When does the triangular well first bind in the d wave? Pointwise and averaged bounds

Take H = −∇² − g v(r) (ħ = 1, mass ½) in the continuum in three dimensions, with v(r) = 1 − r for r < 1 and v = 0 beyond. Bound states with ℓ = 2 appear at g = g₁, g₂, …. Write the radial function at zero energy as r²f, and bound g₁ by iterating from f₀ = 1 − 5r²/7. Compare the start 1 − 5r⁴/9, and the case of ℓ = 3.

Bounds are rounded outwards (lower ones down, upper ones up), and Temple's parameter ρ is rounded down. Errors and gaps come from the printed numbers.

Let h = Gf be the bounded solution of −h″ − 6h′/r = v f on r ≤ 1 with h′(1) = −5h(1), which joins on to the radial function 1/r³ outside. G has a positive kernel and eigenvalues 1/gⱼ, so g₁ lies between the extremes of f/Gf for any positive f (Collatz–Wielandt). Put fₙ₊₁ = Gfₙ.

v f₀ = 1 − r − 5r²/7 + 5r³/7
f₁ = 11/420 − r²/14 + r³/24 + 5r⁴/252 − r⁵/70
f₀/f₁ has its minimum 1/(11/420) = 420/11 ≈ 38.182 at r = 0, and has its maximum (2/7)/(1/504) = 144 at r = 1.
v f₁ = 11/420 − 11r/420 − r²/14 + 19r³/168 − 11r⁴/504 − 43r⁵/1260 + r⁶/70
f₂ = 127/264600 − 11r²/5880 + 11r³/10080 + r⁴/504 − 19r⁵/8400 + r⁶/3024 + 43r⁷/105840 − r⁸/7280
f₁/f₂ has its minimum (11/420)/(127/264600) = 6930/127 ≈ 54.567 at r = 0, and has its maximum (1/504)/(307/13759200) = 27300/307 ≈ 88.925 at r = 1.
v f₂ = 127/264600 − 127r/264600 − 11r²/5880 + 209r³/70560 + r⁴/1120 − 107r⁵/25200 + 7r⁶/2700 + r⁷/13230 − 187r⁸/343980 + r⁹/7280
f₃ = 4091/544864320 − 127r²/3704400 + 127r³/6350400 + 11r⁴/211680 − 209r⁵/3528000 − r⁶/73920 + 107r⁷/2116800 − 7r⁸/280800 − r⁹/1666980 + 187r¹⁰/51597000 − r¹¹/1281280
f₂/f₃ has its minimum (127/264600)/(4091/544864320) = 1307592/20455 ≈ 63.925 at r = 0, and has its maximum (307/13759200)/(36019/127135008000) = 2836680/36019 ≈ 78.755 at r = 1. Then f₄ is found in the same way, but not written out.

G is symmetric, so aᵢ₊ⱼ = ∫₀¹ r⁶ v fᵢ fⱼ dr depends only on i + j, and each aₖ/aₖ₊₁ is a Rayleigh quotient above g₁.
a₀ = 1/7 − 1/8 − 10/63 + 1/7 + 25/539 − 25/588 = 227/38808 ≈ 0.005849309
a₁ = 7433/105945840 ≈ 0.00007015849, a₀/a₁ = 619710/7433 ≈ 83.37280
a₂ = 69403/76281004800 ≈ 9.098333×10⁻⁷, a₁/a₂ = 5351760/69403 ≈ 77.11136
a₃ ≈ 1.2135532×10⁻⁸, a₂/a₃ ≈ 74.97268
a₄ ≈ 1.6366060×10⁻¹⁰, a₃/a₄ ≈ 74.15060

Temple's inequality needs a number ρ ≤ g₂. Here Tr G = ∫₀¹ r v dr/5 = 1/30 ≈ 0.033333, so g₁ ≤ a₁/a₂ ≤ 77.12 gives g₂ ≥ 1/(1/30 − 1/77.12) ≥ 49.1, which is no use, being below g₁. Likewise Tr G² = 1/4200 ≈ 0.00023810 gives g₂ ≥ 119. With ρ = 119, g₁ ≥ (ρaₖ₊₁ − aₖ)/(ρaₖ₊₂ − aₖ₊₁) if the numerator is positive, and k = 0 gives about 0.00249955/0.0000381117. The row for fₙ gives the extremes of fₙ₋₁/fₙ, and then Temple's lower and Rayleigh's upper bound from the unrounded moments up to a₂ₙ, each pair with its relative gap.

iterate | least ratio | greatest | gap/g₁ | Temple | Rayleigh | gap/g₁
f₁ | 38.1 | 144.0 | 144% | 65.5 | 77.2 | 16%
f₂ | 54.5 | 89.0 | 47% | 72.79 | 74.16 | 1.9%
f₃ | 63.9 | 78.8 | 20% | 73.45 | 73.68 | 0.31%
f₄ | 68.9 | 75.6 | 9.1% | 73.553 | 73.594 | 0.056%

A validated node count gives 73.5748 < g₁ < 73.5749, and g₂ ≈ 170.9. Measured from the middle of that interval, the last step divided the least ratio's error by 2.1 and Rayleigh's by 5.5. Knowing g₂ ≥ 170 would raise Temple's bound at f₂ to 73.514, and cut its error from 1.1% to 0.083%.

Starting instead from f₀ = 1 − 5r⁴/9:
v f₀ = 1 − r − 5r⁴/9 + 5r⁵/9
f₁ = 29/945 − r²/14 + r³/24 + 5r⁶/594 − 5r⁷/756
f₀/f₁ has its minimum 1/(29/945) = 945/29 ≈ 32.586 at r = 0, and has its maximum (4/9)/(227/83160) = 36960/227 ≈ 162.82 at r = 1. Indeed f₀ − (945/29)f₁ = 5r²(10692 − 6237r − 2552r² − 1260r⁴ + 990r⁵)/22968 ≥ 0.
v f₁ = 29/945 − 29r/945 − r²/14 + 19r³/168 − r⁴/24 + 5r⁶/594 − 125r⁷/8316 + 5r⁸/756
f₂ = 2227/3742200 − 29r²/13230 + 29r³/22680 + r⁴/504 − 19r⁵/8400 + r⁶/1584 − 5r⁸/61776 + 125r⁹/1047816 − r¹⁰/22680
f₁/f₂ has its minimum (29/945)/(2227/3742200) = 114840/2227 ≈ 51.567 at r = 0, and has its maximum (227/83160)/(1343/45405360) = 123942/1343 ≈ 92.287 at r = 1.
a₀ = 1/7 − 1/8 − 10/99 + 5/54 + 5/243 − 25/1296 = 3211/299376 ≈ 0.01072564
a₁ ≈ 0.00012200041, a₀/a₁ = 849428307/9661948 ≈ 87.91481
a₂ ≈ 1.5516062×10⁻⁶, a₁/a₂ ≈ 78.62846
So a₁/a₂ gives g₁ ≤ 78.7, an error of 7.0% instead of 4.9%, and f₁/f₂ lies between 51.5 and 92.3, a gap of 55% instead of 47%.

For ℓ = 3, the radial function is r³f, −h″ − 8h′/r = v f with h′(1) = −7h(1), and aᵢ₊ⱼ = ∫₀¹ r⁸ v fᵢ fⱼ dr. From f₀ = 1 − 7r²/9:
v f₀ = 1 − r − 7r²/9 + 7r³/9
f₁ = 23/1260 − r²/18 + r³/30 + 7r⁴/396 − 7r⁵/540
f₀/f₁ has its minimum 1/(23/1260) = 1260/23 ≈ 54.783 at r = 0, and has its maximum (2/9)/(31/41580) = 9240/31 ≈ 298.06 at r = 1.
v f₁ = 23/1260 − 23r/1260 − r²/18 + 4r³/45 − 31r⁴/1980 − 91r⁵/2970 + 7r⁶/540
f₂ = 2603/11642400 − 23r²/22680 + 23r³/37800 + r⁴/792 − r⁵/675 + 31r⁶/154440 + 13r⁷/41580 − 7r⁸/64800
f₁/f₂ has its minimum (23/1260)/(2603/11642400) = 212520/2603 ≈ 81.644 at r = 0, and has its maximum (31/41580)/(503/113513400) = 84630/503 ≈ 168.25 at r = 1.
a₀ = 1/9 − 1/10 − 14/99 + 7/54 + 49/1053 − 7/162 = 307/115830 ≈ 0.002650436
a₁ = 56909/3308104800 ≈ 0.00001720290, a₀/a₁ = 8767920/56909 ≈ 154.0691
a₂ ≈ 1.2473832×10⁻⁷, a₁/a₂ ≈ 137.9119
a₃ ≈ 9.4694329×10⁻¹⁰, a₂/a₃ ≈ 131.7273
a₄ ≈ 7.3395564×10⁻¹², a₃/a₄ ≈ 129.0191
Tr G³ = 41/70630560 ≈ 5.8049×10⁻⁷ and g₁ ≤ a₁/a₂ ≤ 138 allow ρ = 171. Temple's quotient at f₂ is about (3.71890×10⁻⁸)/(3.08121×10⁻¹⁰), so the moments give 120.6 ≤ g₁ ≤ 129.1, while f₁/f₂ lies between 81 and 169. These gaps are 6.7% and 70% of the node count's g₁ ≈ 126.5.